Bounding an observable with 2-RDM conditions: 5 electrons in 5 orbitals of the radical cation of vinylamine with its H4–C1–C2–N dihedral at 65°

C₂H₅N⁺, the radical cation of vinylamine (SMILES C=CN, with its heavy atoms numbered from the left), turned about its C1–C2 bond so that the dihedral H4–C1–C2–N is 65° (from 0°). Bond lengths in Å: C1–C2 1.39; C2–N 1.31. We keep 5 electrons in 5 atom-centred combinations of ROHF/def2-SVP orbitals of the doublet, and freeze the other 18. They are 1 = sp(C1→C2), 2 = sp(C2→C1), 3 = p(C2), 4 = p(N), 5 = p(C1).

H = Σ h_pq E_pq + ½ Σ (pq|rs)(E_pq E_rs − δ_qr E_ps), where E_pq = a_p†a_q + b_p†b_q, and a and b annihilate up and down electrons. Our bounds are for this finite model, defined by these rounded integrals, with h_pq = h_qp, (pq|rs) = (qp|rs) = (rs|pq) and all others zero. All energies are in millihartree.
h11 = −2324, h22 = −2491, h33 = −2227, h44 = −2065, h55 = −2026, h12 = −610, h13 = 2, h14 = −1, h15 = 22, h24 = −1, h25 = 16, h34 = −120, h35 = −50
(11|11) = 830, (11|22) = 547, (11|33) = 405, (11|44) = 245, (11|55) = 586, (22|22) = 855, (22|33) = 629, (22|44) = 327, (22|55) = 397, (33|33) = 626, (33|44) = 346, (33|55) = 325, (44|44) = 702, (44|55) = 223, (55|55) = 550
(12|12) = 17, (13|13) = 3, (14|14) = 1, (15|15) = 66, (23|23) = 69, (24|24) = 1, (25|25) = 5, (34|34) = 6, (35|35) = 3, (45|45) = 2
(11|12) = 27, (11|15) = 7, (11|25) = −2, (11|34) = −11, (11|35) = −2, (11|45) = 4, (22|12) = 26, (22|15) = 3, (22|25) = −3, (22|34) = −18, (22|35) = −1, (22|45) = 1, (33|25) = −2, (33|34) = −9, (33|35) = −7, (33|45) = 1, (44|12) = −2, (44|13) = −1, (44|15) = −12, (44|23) = −1, (44|24) = 1, (44|25) = −9, (44|34) = −9, (44|35) = −3, (44|45) = 4, (55|12) = 4, (55|14) = −1, (55|15) = 7, (55|25) = −1, (55|34) = −7, (55|35) = −4, (55|45) = 4
(12|35) = 3, (13|15) = 3, (13|25) = 1, (14|15) = 1, (14|23) = 1, (15|23) = 10, (15|24) = −1, (15|25) = 7, (15|34) = −2, (15|45) = −1, (23|24) = −6, (23|25) = 4, (23|35) = −2, (24|25) = −1, (25|34) = −1

We want two-sided bounds on A = E32, the bond order between sp(C2→C1) and p(C2), in the lowest doublet. Which conditions matter for it? The variational 2-RDM (two-electron reduced density matrix) lower bound, or bootstrap, is a semidefinite program. Its unknowns are the one- and two-body moments (expectation values), and it minimizes ⟨H⟩ under conditions that the true state meets. The moments that it finds, the minimizer, need not be those of any state. They can be taken real, and averaged over spin rotations. For an open shell, averaging over rotations makes the program smaller but the bound weaker. We start with the sum rules ⟨N⟩ = 5, ⟨E_pq N⟩ = 5⟨E_pq⟩ and ⟨S²⟩ = ¾, and with ⟨O†O⟩ ≥ 0 for every O that removes two electrons (the P condition), adds two (Q) or moves one (G). To bound A, we minimize ⟨A⟩ or ⟨−A⟩ instead, with the ceiling ⟨H⟩ ≤ −8476.71, which is just above the energy of the trial state. At each step we try further conditions, going on to larger ones, up to a limit, if none gains much. We shortlist them by their results, and from that list keep the cheapest that narrows the range at least two thirds as much as the best. Tables also give the gain in the energy bound.

For orbital 1, say, α1 = a1†a1, β1 = b1†b1, α1′ = 1 − α1, n1 = E11, m1 = 2 − n1, q1 = n1 − 1, S1 is its spin, and s1 projects on single occupation. A configuration lists the number of electrons in each orbital. We compare with a trial state, here the lowest doublet eigenvector, at −8476.716. Its main configurations, with their weights rounded down, are 11111 27.3%, 11021 23.7%, 02111 11.5%, 02021 11.4%, 20111 9.6%, 20021 7.4%. Numbers are computed in floating point unless they are called proved. Proved bounds are rounded outwards. Unproved energies and gains can be off by 1 in their last digit, as we round them so that they add up. Working uses the printed numbers, an expectation value given without working uses the unrounded moments, and a 0 may be a small number rounded.

The trial state has ⟨A⟩ = 0.0036. Adding λA to H, made Hermitian, would change its energy by λ⟨A⟩ − ½χλ² to second order, with χ = 0.663 per hartree. So actual states with a small extra energy g can shift ⟨A⟩ by about √(2χg). P, Q and G bound the energy by −8481.712, which is g = 5.002 below the ceiling, and that suggests a range of ±0.0814. Diagonalizing H + λA for all λ shows that actual doublet states within that g shift it by −0.0814 and +0.0814 at most.

Step 1. The range is −0.0766 to 0.0849, a width of 0.1615. We always look at the end that is further from the trial state's value. Here that is the upper end, the minimizer of ⟨−A⟩. We show a few of the moments, rounded, in units of 10⁻⁴. We mostly pick ones that differ a lot from the trial state's, or that A or a test below depends on.
moment | meaning | trial state | minimizer
q2q3 | excess electrons in sp(C2→C1) times excess electrons in p(C2) | −443 | −534
S1·S2 | spin correlation of sp(C1→C2) and sp(C2→C1) | −4180 | −4211
S1·S5 | spin correlation of sp(C1→C2) and p(C1) | 214 | 419
S2·S5 | spin correlation of sp(C2→C1) and p(C1) | −226 | −440
E32 | an electron from sp(C2→C1) to p(C2) | 36 | 849
E41 | an electron from sp(C1→C2) to p(N) | −1 | −615
E53 | an electron from p(C2) to p(C1) | 2288 | 2460
Against the trial state, the minimizer changes the terms of H that move no electrons by −6.36. Among the others, it saves most on moving an electron from p(C2) to p(C1) (−2.25), then a pair from sp(C2→C1) to p(C2) (−0.92).

In the first two steps we search separately for broken equations ⟨[H, E_pq]⟩ = 0, and may reserve a numbered test for one of them, even if other kinds of test promise more. To find the other numbered tests, we scan thousands of simple inequalities at the minimizer, and pick a few that it breaks, favouring short ones with a large estimated gain.

(1) An eigenstate's energy doesn't change to first order when p(C2) is rotated into sp(C1→C2), so ⟨[H, E13]⟩ = 0. We write out the commutator's largest terms, with the moments as plain numbers, and add the others last.
⟨[H, E13]⟩ = ⟨−555 E32 + 400 E31 + 165 E41 − 419 E31m1 + 20 E53 − 215 E31n3 − 101 E31q4 + …⟩ = −555(0.0849) + 400(0.0384) + 165(−0.0615) − 419(0.0228) + 20(0.246) − 215(0.0174) − 101(0.0368) + (−7.02) ≈ −61.02, which is impossible.

(2) An odd number of electrons in sp(C1→C2), sp(C2→C1) and p(C2) leaves a net spin. With Y = q1 + q2 + q3 and T = S1 + S2 + S3, Y + 2Tz is odd, so its square is at least 1, and averaging over rotations gives 3Y² + 4T² ≥ 3.
⟨Y²⟩ = ⟨3 − s1 − s2 − s3 + 2 q1q2 + 2 q1q3 + 2 q2q3⟩ = 30000 − 5657 − 5655 − 5254 + 2(−4305) + 2(476) + 2(−534) = 4708
⟨T²⟩ = ⟨¾ s1 + ¾ s2 + ¾ s3 + 2 S1·S2 + 2 S1·S3 + 2 S2·S3⟩ = ¾(5657) + ¾(5655) + ¾(5254) + 2(−4211) + 2(−122) + 2(91) = 3940.5
⟨3Y² + 4T² − 3⟩ = 3(4708) + 4(3940.5) − 30000 = −114, which is impossible. The trial state gives 110.

Erdahl's T2 condition is ⟨O†O + OO†⟩ ≥ 0 for any sum O of products of a creator followed by two annihilators. The three-body terms cancel.
(3) This tests the amplitude for moving an electron from sp(C1→C2) to p(C2) with the T2 operators u = E51a2, v = E52a1 and w = E53a2, writing (u,v) for ⟨u†v + vu†⟩.
(u,u) = ⟨½ + ½ q1q2 − ½ q1q5 − ½ q2q5 − 2 S1·S5⟩ = 2018
(v,v) = ⟨½ + ½ q1q2 − ½ q1q5 − ½ q2q5 − 2 S2·S5⟩ = 3736
(w,w) = ⟨½ + ½ q2q3 − ½ q2q5 − ½ q3q5 − 2 S3·S5⟩ = 5643
(u,v) = ⟨−¼ − ¼ q1q2 + ¼ q1q5 + ¼ q2q5 − S1·S2 + S1·S5 + S2·S5⟩ = 2762
(u,w) = ⟨½ E31 + ½ E31q2 + E51E35⟩ = −238
(v,w) = ⟨½ E21E32 − ½ E51E35⟩ = 456
For O = 8u − 6v + w, (O,O) = 64(2018) + 36(3736) + 5643 − 96(2762) + 16(−238) − 12(456) = −5141, which is impossible. The trial state gives 8093.

T1 is like T2, but for products of three annihilators. Braces limit O to some orbitals. Three sets in braces give the orbitals for each of O's three factors. Doublet or quartet limits O to that spin. The Brillouin conditions are ⟨[H, E_pq]⟩ = 0, which holds in any eigenstate.
A condition's cost is its number of Lagrange multipliers: one for an equation or inequality, and r(r + 1)/2 for each spin block with r rows, which makes 1000 for P, Q and G.
To search for good orbitals for a type of condition, we estimate the gains of many choices for the end that we look at, solve with up to three of the most promising, and list the best for that end. Other candidates may just take the orbitals of a numbered test. In all we solve with 14 conditions, and list 9.
condition | cost | energy gain | least ⟨A⟩ | greatest ⟨A⟩ | width
(1) alone | 1 | 0.000 | −0.0223 | 0.0300 | 0.0523
(2) alone | 1 | 0.069 | −0.0761 | 0.0843 | 0.1604
(2) for every choice of orbitals | 10 | 0.211 | −0.0761 | 0.0843 | 0.1604
Brillouin conditions | 10 | 0.000 | −0.0122 | 0.0198 | 0.0320
T1 on {1,2,3} | 37 | 0.558 | −0.0724 | 0.0803 | 0.1527
T2 on {1,2} | 39 | 0.000 | −0.0766 | 0.0849 | 0.1615
quartet T1 | 55 | 0.656 | −0.0710 | 0.0792 | 0.1502
(3) for every choice of orbitals | 120 | 0.024 | −0.0766 | 0.0832 | 0.1598
T2 on {2,3,4,5}†{1}{2,4} | 172 | 0.965 | −0.0714 | 0.0791 | 0.1505
The Brillouin conditions close 0% of the energy gap, but 80% of the range. We keep (1) alone.

Step 2. We look at the upper end, the minimizer of ⟨−A⟩.
moment | meaning | trial state | minimizer
S1·S5 | spin correlation of sp(C1→C2) and p(C1) | 214 | 413
S2·S5 | spin correlation of sp(C2→C1) and p(C1) | −226 | −424
E31 | an electron from sp(C1→C2) to p(C2) | −10 | 456
E32 | an electron from sp(C2→C1) to p(C2) | 36 | 300
E53 | an electron from p(C2) to p(C1) | 2288 | 2560

(4) An eigenstate's energy doesn't change to first order when p(C2) is rotated into sp(C2→C1), so ⟨[H, E23]⟩ = 0.
⟨[H, E23]⟩ = ⟨−555 E31 + 165 E42 + 142 E32q1 − 88 E32m2 − 9 E53q4 − 30 E42m2 + 6 E53m3 + …⟩ = −555(0.0456) + 165(−0.0497) + 142(−0.0188) − 88(0.0195) − 9(0.1283) − 30(−0.0353) + 6(0.172) + 0.47 ≈ −36.49, which is impossible.

(5) This tests the spins and occupations of sp(C1→C2), sp(C2→C1) and p(C1) with the T1 operators u = a1a2b5 and v = b1a2a5.
(u,u) = ⟨α1α2β5 + α1′α2′β5′⟩ = ⟨¼ + ¼ q1q2 + ¼ q1q5 + ¼ q2q5 + ⅓ S1·S2 − ⅓ S1·S5 − ⅓ S2·S5⟩ = 2500 + ¼(−4299) + ¼(−141) + ¼(121) + ⅓(−4231) − ⅓(413) − ⅓(−424) ≈ 13.6
(v,v) = ⟨β1α2α5 + β1′α2′α5′⟩ = ⟨¼ + ¼ q1q2 + ¼ q1q5 + ¼ q2q5 − ⅓ S1·S2 − ⅓ S1·S5 + ⅓ S2·S5⟩ = 2500 + ¼(−4299) + ¼(−141) + ¼(121) − ⅓(−4231) − ⅓(413) + ⅓(−424) ≈ 2552
(u,v) = ⟨−a1†b5†b1a5⟩ = ⟨⅔ S1·S5⟩ = ⅔(413) ≈ 275
For O = 10u − v, (O,O) = 100(13.6) + 2552 − 20(275) = −1588, which is impossible. The trial state gives 848.

We can ask that a few orbitals have a positive reduced density matrix, with only the electron numbers and spins that the other orbitals can complete. Its higher moments are new unknowns, shared with any other condition on those orbitals.
We solve with 13 conditions, and list 7.
condition | cost | energy gain | least ⟨A⟩ | greatest ⟨A⟩ | width
(4) alone | 1 | 0.000 | −0.0168 | 0.0246 | 0.0414
Brillouin conditions | 10 | 0.000 | −0.0122 | 0.0198 | 0.0320
T1 on {1,2,5} | 37 | 1.467 | −0.0217 | 0.0287 | 0.0504
T2 on {1,2,3,4,5}†{1}{2} | 70 | 0.810 | −0.0219 | 0.0295 | 0.0514
density matrix of {1,2,5} | 103 | 2.114 | −0.0196 | 0.0271 | 0.0467
T1 on {1,2,3,5} | 220 | 2.320 | −0.0166 | 0.0240 | 0.0406
quartet T2 on {1,2,4,5} | 300 | 1.120 | −0.0192 | 0.0272 | 0.0464
We keep the Brillouin conditions.

Step 3. We look at the upper end, the minimizer of ⟨−A⟩.
moment | meaning | trial state | minimizer
S1·S2 | spin correlation of sp(C1→C2) and sp(C2→C1) | −4180 | −4250
S1·S5 | spin correlation of sp(C1→C2) and p(C1) | 214 | 420
S2·S5 | spin correlation of sp(C2→C1) and p(C1) | −226 | −435
E32 | an electron from sp(C2→C1) to p(C2) | 36 | 198
E53 | an electron from p(C2) to p(C1) | 2288 | 2457

(6) This tests the spins and occupations of sp(C1→C2), sp(C2→C1) and p(C1) with the T2 operators u = b2†a1a2 and v = b5†a1a5.
(u,u) = ⟨α1α2β2′ + α1′α2′β2⟩ = ⟨½ s2 + ⅔ S1·S2⟩ = ½(5672) + ⅔(−4250) ≈ 2.7
(v,v) = ⟨α1α5β5′ + α1′α5′β5⟩ = ⟨½ s5 + ⅔ S1·S5⟩ = ½(9347) + ⅔(420) = 4953.5
(u,v) = ⟨−a2†b5†b2a5⟩ = ⟨⅔ S2·S5⟩ = ⅔(−435) = −290
For O = 20u + v, (O,O) = 400(2.7) + 4953.5 + 40(−290) = −5566.5, which is impossible. The trial state gives 3480.

(7) This tests the spins and occupations of sp(C1→C2), sp(C2→C1) and p(C1) with the T1 operators u = a1a2b5, v = b1a2a5 and w = a2b3a5.
(u,u) = ⟨α1α2β5 + α1′α2′β5′⟩ = ⟨¼ + ¼ q1q2 + ¼ q1q5 + ¼ q2q5 + ⅓ S1·S2 − ⅓ S1·S5 − ⅓ S2·S5⟩ = 11
(v,v) = ⟨β1α2α5 + β1′α2′α5′⟩ = ⟨¼ + ¼ q1q2 + ¼ q1q5 + ¼ q2q5 − ⅓ S1·S2 − ⅓ S1·S5 + ⅓ S2·S5⟩ = 2554
(w,w) = ⟨α2β3α5 + α2′β3′α5′⟩ = ⟨¼ + ¼ q2q3 + ¼ q2q5 + ¼ q3q5 − ⅓ S2·S3 + ⅓ S2·S5 − ⅓ S3·S5⟩ = 2300
(u,v) = ⟨−a1†b5†b1a5⟩ = ⟨⅔ S1·S5⟩ = 280
(u,w) = ⟨a5†b3†b5a1⟩ = ⟨⅙ E31 + ⅙ E31q5 + ⅓ E51E35⟩ = 91
(v,w) = ⟨b3†b1 − b3†b1α2 − b3†b1α5⟩ = ⟨−⅙ E31 − ⅓ E31q2 − ⅓ E31q5 − ⅙ E21E32 − ⅙ E51E35⟩ = −1
For O = 20u − 2v − w, (O,O) = 400(11) + 4(2554) + 2300 − 80(280) − 40(91) + 4(−1) = −9128, which is impossible. The trial state gives 6018.

A triangle inequality says that the probabilities of an occupation pattern on three spin orbitals and of its opposite have a nonnegative sum. The stability condition is ⟨[O†, [H, O]]⟩ ≥ 0 for every combination O of the E_pq, which keeps N and S and so can't lower the energy.
We solve with 15 conditions, and list 9.
condition | cost | energy gain | least ⟨A⟩ | greatest ⟨A⟩ | width
(6) alone | 1 | 0.714 | −0.0117 | 0.0191 | 0.0308
quartet T1 | 55 | 0.656 | −0.0110 | 0.0184 | 0.0294
T2 on {1,2,3}†{5}{1,2} | 99 | 1.480 | −0.0104 | 0.0175 | 0.0279
(7) for every choice of orbitals | 120 | 0.604 | −0.0119 | 0.0187 | 0.0306
T1 on {1,2,3,5} | 220 | 2.325 | −0.0094 | 0.0166 | 0.0260
all triangle inequalities | 240 | 0.239 | −0.0121 | 0.0195 | 0.0316
stability condition | 325 | 0.000 | −0.0122 | 0.0198 | 0.0320
T1 on {3,5}{1,2,4}{1,2,4,5} | 423 | 2.463 | −0.0077 | 0.0149 | 0.0226
T2 on {1,2,5} | 423 | 1.609 | −0.0103 | 0.0173 | 0.0276
We keep T1 on {3,5}{1,2,4}{1,2,4,5}.

Step 4. We look at the lower end, the minimizer of ⟨A⟩.
moment | meaning | trial state | minimizer
s1 | sp(C1→C2) singly occupied | 5597 | 5631
S1·S5 | spin correlation of sp(C1→C2) and p(C1) | 214 | 306
S2·S5 | spin correlation of sp(C2→C1) and p(C1) | −226 | −332
E32 | an electron from sp(C2→C1) to p(C2) | 36 | −77
E32² | a pair from sp(C2→C1) to p(C2) | −110 | −230

(8) This tests the amplitude for moving two electrons from sp(C1→C2) and sp(C2→C1) to p(C2) with the T1 operators u = a1b1a2, v = a1a2b2 and w = a1a3b3.
(u,u) = ⟨α1β1α2 + α1′β1′α2′⟩ = ⟨½ − ½ s1 + ½ q1q2⟩ = 5000 − ½(5631) + ½(−4353) = 8
(v,v) = ⟨α1α2β2 + α1′α2′β2′⟩ = ⟨½ − ½ s2 + ½ q1q2⟩ = 5000 − ½(5625) + ½(−4353) = 11
(w,w) = ⟨α1α3β3 + α1′α3′β3′⟩ = ⟨½ − ½ s3 + ½ q1q3⟩ = 5000 − ½(5290) + ½(464) = 2587
(u,v) = ⟨b2†b1 − b2†b1α1 − b2†b1α2⟩ = ⟨−½ E21n2 + ½ E21m1⟩ = −½(5217) + ½(5223) = 3
(u,w) = ⟨−a3†b3†b1a2⟩ = ⟨−½ E31E32⟩ = −½(−212) = 106
(v,w) = ⟨a3†b3†b2a2⟩ = ⟨½ E32²⟩ = ½(−230) = −115
For O = 13u − 11v − w, (O,O) = 169(8) + 121(11) + 2587 − 286(3) − 26(106) + 22(−115) = −874, which is impossible. The trial state gives 1063.

T2′ extends T2 by letting each of its two squares add its own single annihilators, on any of the same orbitals, to O.
We solve with 17 conditions, and list 8.
condition | cost | energy gain | least ⟨A⟩ | greatest ⟨A⟩ | width
T1 on {1}{2,3}{1,2,3} | 22 | 0.213 | −0.0075 | 0.0148 | 0.0223
density matrix of {1,2,5} | 103 | 0.580 | −0.0063 | 0.0138 | 0.0201
quartet T2 on {1,2,3,4,5}†{1,5}{2,5} | 120 | 0.211 | −0.0070 | 0.0145 | 0.0215
T1 on {1,2,3,4} | 220 | 0.769 | −0.0069 | 0.0139 | 0.0208
T2′ on {1,2,5} | 606 | 0.375 | −0.0070 | 0.0143 | 0.0213
all of T1 | 875 | 1.783 | −0.0033 | 0.0106 | 0.0139
quartet T2 | 1275 | 1.012 | −0.0051 | 0.0126 | 0.0177
T2 on {1,2,3,4}†{1,2}{1,2,3,5} | 1386 | 0.469 | −0.0067 | 0.0140 | 0.0207
We keep all of T1.

Step 5. We look at the lower end, the minimizer of ⟨A⟩.
moment | meaning | trial state | minimizer
S1·S2 | spin correlation of sp(C1→C2) and sp(C2→C1) | −4180 | −4191
S2·S5 | spin correlation of sp(C2→C1) and p(C1) | −226 | −283
S3·S5 | spin correlation of p(C2) and p(C1) | −295 | −240
E32 | an electron from sp(C2→C1) to p(C2) | 36 | −33
E32² | a pair from sp(C2→C1) to p(C2) | −110 | −138

(9) This tests the spins and occupations of sp(C1→C2), sp(C2→C1) and p(C1) with the T2 operators u = b2†a2a5 and v = b1†a1a5.
(u,u) = ⟨α2β2′α5 + α2′β2α5′⟩ = ⟨½ s2 + ⅔ S2·S5⟩ = ½(5605) + ⅔(−283) ≈ 2614
(v,v) = ⟨α1β1′α5 + α1′β1α5′⟩ = ⟨½ s1 + ⅔ S1·S5⟩ = ½(5608) + ⅔(264) = 2980
(u,v) = ⟨−a1†b2†b1a2⟩ = ⟨⅔ S1·S2⟩ = ⅔(−4191) = −2794
For O = 17u + 16v, (O,O) = 289(2614) + 256(2980) + 544(−2794) = −1610, which is impossible. The trial state gives 2107.

We solve with 14 conditions, and list 7.
condition | cost | energy gain | least ⟨A⟩ | greatest ⟨A⟩ | width
density matrix of {1,2,5} | 103 | 0.125 | −0.0024 | 0.0097 | 0.0121
T2 on {1,2,3,4,5}†{5}{1,2} | 265 | 0.080 | −0.0029 | 0.0102 | 0.0131
quartet T2 on {1,2,3,5} | 300 | 0.083 | −0.0028 | 0.0101 | 0.0129
density matrices of {1,2,3}, {1,2,4}, {1,2,5} and {1,3,4} | 412 | 0.127 | −0.0024 | 0.0096 | 0.0120
T2 on {1,2,5} | 423 | 0.080 | −0.0029 | 0.0102 | 0.0131
quartet T2 | 1275 | 0.143 | −0.0023 | 0.0095 | 0.0118
T2′ on {1,2,3,5}†{1,2,3,5}{1,2,4,5} | 6073 | 0.621 | 0.0010 | 0.0063 | 0.0053
We keep T2′ on {1,2,3,5}†{1,2,3,5}{1,2,4,5}.

For comparison, we add whole conditions to P, Q and G in place of ours.
condition | cost | energy gap | width | width with the Brillouin conditions too
all of T1 | 875 | 0.750 | 0.0638 | 0.0139
all of T2′ | 10455 | 0.054 | 0.0177 | 0.0034

For the member of the multiplet with Sz = S, which S₊ annihilates, instead of the average over rotations, P, Q and G alone would cost 2795 and leave an energy gap of 1.607.

For the conditions that we kept, the Lagrange multipliers write A and −A as constants plus terms with nonnegative expectation values (sum-of-squares certificates, too long to print). Rounding them and the trial state, checking in exact arithmetic and rounding the result outwards proves 0.0010 ≤ ⟨A⟩ ≤ 0.0064.